Lowest level of a polyomino of 19 squares with free and hard walls

· · A B · ·
· C D E F ·
G H I J K L
M N O P · Q
R S · · · ·

In the union of these 19 unit squares, a particle has the energy ∫|∇ψ|² + ∮αψ², so that ∂ψ/∂n + αψ = 0 on the boundary. Here α = ∞ (hard, ψ = 0) along the bottom of Q; and α = 0 (free, or Neumann) on every other wall. Bound the lowest eigenvalue λ, in the continuum. How does λ respond to a change of one wall?

Bounds are rounded outwards (lower ones down, upper ones up). Gaps come from the printed bounds.

Along a straight run of squares, the energy per unit probability is at least the lowest level of an interval with the same length and end coefficients.

direction | runs | length | α at the ends | level ≥
along x | AB, RS | 2 | 0, 0 | 0
along x | CDEF, MNOP | 4 | 0, 0 | 0
along x | GHIJKL | 6 | 0, 0 | 0
along x | Q | 1 | 0, 0 | 0
along y | ADIO, BEJP, CHNS | 4 | 0, 0 | 0
along y | FK | 2 | 0, 0 | 0
along y | GMR | 3 | 0, 0 | 0
along y | LQ | 2 | 0, ∞ | 0.6168

No square's two runs are cheaper than A's, so slicing gives only λ ≥ 0.

From above, try a piecewise bilinear ψ with these corner values:

 ·  · 14 14 14  ·  ·
 · 15 14 14 13 12  ·
16 15 15 14 12 10  7
16 16 15 14 12  7  5
16 16 15 14 14  0  0
16 16 16  ·  ·  ·  ·

Summed over A to S, ∫|∇ψ|² = (0 + 4 + 4 + 4 + 16 + 28 + 4 + 4 + 6 + 24 + 96 + 76 + 0 + 6 + 6 + 16 + 226 + 0 + 4)/6 = 262/3 and ∫ψ² = (7056 + 6808 + 7834 + 7312 + 6328 + 4984 + 8932 + 8374 + 7572 + 6096 + 3828 + 1930 + 9216 + 8652 + 7572 + 6568 + 436 + 9216 + 8932)/36 = 63823/18. So λ ≤ 1572/63823 ≤ 0.02464.

Hersch's method gives each shared edge its own number p, and adds p∫ψ² over that edge to the energy on one side and −p∫ψ² on the other, which changes nothing in total. Each square then separates into intervals with these Robin coefficients at their ends (α at walls), and λ is at least the lowest square's level. The table gives each interval's two coefficients and its ground state, with rounded constants and coordinates measured within the square, and adds up the exact levels, each rounded down.

square | x ends: ground state | y ends: ground state | level ≥
A | (0, 0.035): cos(0.186x) | (−0.014, 0): cosh(0.119(1−y)) | 0.0345 − 0.0141 = 0.0204
B | (−0.035, 0): cosh(0.188(1−x)) | (0.057, 0): cos(0.237(1−y)) | −0.0355 + 0.0559 = 0.0204
C | (0, 0.046): cos(0.213x) | (−0.025, 0): cosh(0.159(1−y)) | 0.0453 − 0.0253 = 0.0200
D | (−0.046, 0.066): cos(0.130x + 0.34) | (−0.011, 0.014): cos(0.0533y + 0.20) | 0.0168 + 0.0028 = 0.0196
E | (−0.066, 0.146): cos(0.262x + 0.25) | (0.01, −0.057): cosh(0.220y + 0.046) | 0.0685 − 0.0484 = 0.0201
F | (−0.146, 0): cosh(0.392(1−x)) | (0.184, 0): cos(0.416(1−y)) | −0.1534 + 0.1732 = 0.0198
G | (0, 0.033): cos(0.181x) | (−0.012, 0): cosh(0.110(1−y)) | 0.0326 − 0.0121 = 0.0205
H | (−0.033, 0.044): cos(0.0975x + 0.33) | (−0.014, 0.025): cos(0.103y + 0.14) | 0.0095 + 0.0106 = 0.0201
I | (−0.044, 0.076): cos(0.168x + 0.26) | (−0.019, 0.011): cosh(0.0907(1−y) + 0.12) | 0.0283 − 0.0083 = 0.0200
J | (−0.076, 0.215): cos(0.342x + 0.22) | (−0.085, −0.01): cosh(0.312(1−y) − 0.032) | 0.1171 − 0.0973 = 0.0198
K | (−0.215, 0.583): cos(0.465x + 0.43) | (0, −0.184): cosh(0.443y) | 0.2157 − 0.1959 = 0.0198
L | (−0.583, 0): cosh(0.846(1−x)) | (0.993, 0): cos(0.858(1−y)) | −0.7160 + 0.7363 = 0.0203
M | (0, 0.018): cos(0.134x) | (−0.01, 0.012): cos(0.0433y + 0.23) | 0.0178 + 0.0018 = 0.0196
N | (−0.018, 0.056): cos(0.191x + 0.094) | (−0.03, 0.014): cosh(0.128(1−y) + 0.11) | 0.0365 − 0.0166 = 0.0199
O | (−0.056, 0.061): sin(0.0398(1−x) + 0.58) | (0, 0.019): cos(0.137y) | 0.0015 + 0.0188 = 0.0203
P | (−0.061, 0): cosh(0.250(1−x)) | (0, 0.085): cos(0.287y) | −0.0623 + 0.0826 = 0.0203
Q | (0, 0): 1 | (∞, −0.993): sin(0.145y) | 0.0209
R | (0, 0.01): cos(0.0998x) | (0, 0.01): cos(0.0998y) | 0.0099 + 0.0099 = 0.0198
S | (−0.01, 0): cosh(0.100(1−x)) | (0, 0.03): cos(0.172y) | −0.0101 + 0.0297 = 0.0196

Hence λ ≥ 0.0196, set by D, M and S. Subdividing tightens this. Each row below uses the optimal p on its grid for the lower bound, and Rayleigh–Ritz with piecewise biquadratic functions for the upper one. Graded parts grow as 1:3:5:… from both ends.

parts per side | numbers p | functions | lower | upper | gap/upper | time
1 | 26 | 98 | 0.0201 | 0.0219 | 8.2% | 6 ms
2 equal | 128 | 348 | 0.02083 | 0.02164 | 3.7% | 20 ms
4 graded | 560 | 1304 | 0.02128 | 0.02152 | 1.1% | 40 ms
8 graded | 2336 | 5040 | 0.021430 | 0.021492 | 0.29% | 0.1 s
16 graded | 9536 | 19808 | 0.021472 | 0.021489 | 0.079% | 0.9 s

With a single wall changed, the same two methods give these enclosures of λ, for six of the 18 walls.

wall | α | lower | upper
left of A | 0 → ∞ | 0.0857 | 0.0881
top of F | 0 → ∞ | 0.0684 | 0.0700
top of AB | 0 → ∞ | 0.08009 | 0.08017
left of GMR | 0 → ∞ | 0.1185 | 0.1187
right of B | 0 → ∞ | 0.0735 | 0.0747
bottom of OP | 0 → ∞ | 0.1462 | 0.1492